Boundary terms in a cluster bound for the infinite-U Hubbard model on the kagome lattice at n = 7/9

Spin-½ electrons move on an infinite two-dimensional lattice with sites A, B and C in each cell, and the operators c are projected so that no site is doubly occupied. Each cell's bonds, with the far end's cell offset in brackets, are A–B, A–C, B–C, B–A(1,0), C–A(0,1), B–C(1,−1). Each site has four bonds.

  H = −Σ_bonds t T_ij,

with T_ij = Σ_σ (c†_iσ c_jσ + h.c.) and n_i = n_i↑ + n_i↓. Here t = −1. There are n = 7/9 electrons per site, or 7/3 per cell, and e is the ground-state energy per site.

Take the cluster A01 B01 C01 A02 C10 A11, with sites numbered 1 to 6 in that order. Sites are named by position, so B10 is site B of cell (1,0). Which equalities between the means of equivalent operators raise its lower bound on e most, starting from equal weights?

Bounds are rounded outwards (lower ones down, upper ones up). Gaps and percentages come from the printed numbers.

Averaging a ground state over the lattice's symmetries keeps its energy and gives equivalent terms equal means. All sites are equivalent. So if a cluster operator h has the same total coefficient, for each type of term, as one cell of H − μ Σ n_i, then 3e − (7/3)μ = ⟨h⟩, which is at least the lowest level λ of h over all sectors of particle number and Sᶻ. Each bound has its own best μ, and a cluster's means refer to a mixture of the lowest states of h with the right density. The cluster has the bonds 12 13 23 25 26 34 56. Equal weights give
  h = (6/7)(T_12 + T_13 + T_23 + T_25 + T_26 + T_34 + T_56) − μ[0.5(n_1 + n_2 + n_3 + n_4 + n_5 + n_6)],
and e ≥ −0.8682 at μ ≈ 2.11. The largest sector has 90 states. Some of the means that should agree are (uncertified)
  T_12 −0.446, T_13 −0.455, T_23 −0.488, T_25 −0.471, T_26 −0.471, T_34 −0.286, T_56 −0.422;
  n_1 0.810, n_2 0.641, n_3 0.721, n_4 0.916, n_5 0.789, n_6 0.789.

Upper bounds come from trial states. Uncorrelated sites, filled at random, have energy 0. A Fermi sea with one fixed spin direction on each site (a net spin of 0.39 per site) gives e ≤ −0.6580. Separate strips holding 8/9 of the bonds, in matrix-product states of bond dimension 50, give e ≤ −0.6260. A gap is the distance from a lower bound to −0.6580, relative to the energy 0.6580 gained over the uncorrelated sites.

If operators F and G are equivalent in the lattice, a multiple of F − G may be added to h, and the best one forces ⟨F⟩ = ⟨G⟩. We write S_i for the spin at i and S_ij = ½ c†_i σ c_j + h.c. (σ being the Pauli matrices). For the five types of operator whose means disagree most, among simple ones on up to three orbitals, imposing just the most violated relation gives
  n_4 − n_2, with mean 0.275: e ≥ −0.8288;
  n_2 T_34 − n_4 T_23, with mean 0.247: e ≥ −0.8456;
  n_3 n_4 − n_2 n_3, with mean 0.237: e ≥ −0.8343;
  n_6 T_34 − n_4 T_26, with mean 0.206: e ≥ −0.8597;
  T_34 − T_23, with mean 0.202: e ≥ −0.8555.
Each step below makes such trials and keeps the best, reoptimizing all coefficients. An arrow is a translation, and ~ another symmetry.
step | F | G | their sites | ⟨F⟩, ⟨G⟩ before | both after | lower bound | its rise as a share of the starting gap
1 | n_4 | n_2 | A02 ~ B01 | 0.916, 0.641 | 0.755 | −0.8288 | 19%
2 | n_1 | n_3 | A01 ~ C01 | 0.830, 0.703 | 0.766 | −0.8205 | 3.9%
3 | S_5·S_6 | S_3·S_4 | C10 A11 → C01 A02 | 0.156, −0.007 | 0.136 | −0.8193 | 0.6%
4 | T_35 | T_14 | C01 C10 ~ A01 A02 | −0.067, −0.354 | −0.255 | −0.8159 | 1.6%
5 | T_24 | T_15 | B01 A02 ~ A01 C10 | −0.156, −0.345 | −0.221 | −0.8121 | 1.8%
6 | n_4 T_23 | n_5 T_12 | A02 B01 C01 ~ C10 A01 B01 | −0.338, −0.399 | −0.355 | −0.8104 | 0.8%
7 | S_2·S_35 | S_3·S_14 | B01 C01 C10 ~ C01 A01 A02 | −0.062, −0.142 | −0.081 | −0.8049 | 2.6%
8 | T_34 | T_56 | C01 A02 → C10 A11 | −0.362, −0.442 | −0.387 | −0.8028 | 1.0%
9 | n_5 n_6 | n_1 n_3 | C10 A11 ~ A01 C01 | 0.608, 0.531 | 0.592 | −0.7991 | 1.8%

At step 2 the largest mismatch, 0.164 between S_5·S_6 and S_3·S_4, would have gained 0.0021, against 0.0083 for the one kept. Steps 3, 4, 5, 6, 7 and 9 bring in operators that h did not contain. Rounded to three decimals, the final certificate, at μ = 2.103, adds to h
  0.735(n_4 − n_2) + 1.111(n_1 − n_3) + 0.179(S_5·S_6 − S_3·S_4) + 0.162(T_35 − T_14) − 0.014(T_24 − T_15) + 0.429(n_4 T_23 − n_5 T_12) + 0.466(S_2·S_35 − S_3·S_14) + 0.44(T_34 − T_56) + 0.307(n_5 n_6 − n_1 n_3).
With 0, 1, 2, … electrons the lowest levels are about 0.00, −3.38, −5.99, −7.305, −7.305, −7.304, −6.49. The proved minimum gives e ≥ [−7.3046 + 2.103 × 7/3]/3 = −0.7992. A separate certificate, not shown, has less rounded coefficients, and its own minimum over all particle numbers gives −0.7991.

Optimizing the weights of H's terms imposes 11 relations and gives −0.7907. Whole families add to that:
family | more relations | lower bound | share of that gap closed
+ S_k·S_ij | 35 | −0.7852 | 4.1%
+ n_k T_ij | 35 | −0.7880 | 2.0%
+ n_k S_i·S_j | 35 | −0.7891 | 1.2%
+ n_i n_j | 10 | −0.7892 | 1.1%
+ n_k n_i n_j | 10 | −0.7892 | 1.1%
+ S_i·S_j | 10 | −0.7898 | 0.7%
+ T_ij | 4 | −0.7905 | 0.2%
+ the families on up to two orbitals together | 24 | −0.7883 | 1.8%
+ the families on up to three orbitals together | 139 | −0.7851 | 4.2%
The single families' largest mismatches at the optimized weights are S_3·S_25 0.036 against S_1·S_34 −0.021; n_2 T_35 −0.064 against n_3 T_14 −0.129; n_2 S_5·S_6 0.088 against n_5 S_2·S_6 −0.042; n_3 n_5 0.588 against n_1 n_4 0.576; n_2 n_3 n_5 0.387 against n_1 n_3 n_4 0.372; S_5·S_6 0.134 against S_3·S_4 −0.047; T_35 −0.043 against T_14 −0.115.
The last row took 3 s from a warm start, and the nine chosen relations reach 83% of its gain over their starting point.

Result: −0.7851 ≤ e ≤ −0.6580, a gap of 19%. The lower bound comes from adding the families on up to three orbitals together, by a separate certificate that is not shown.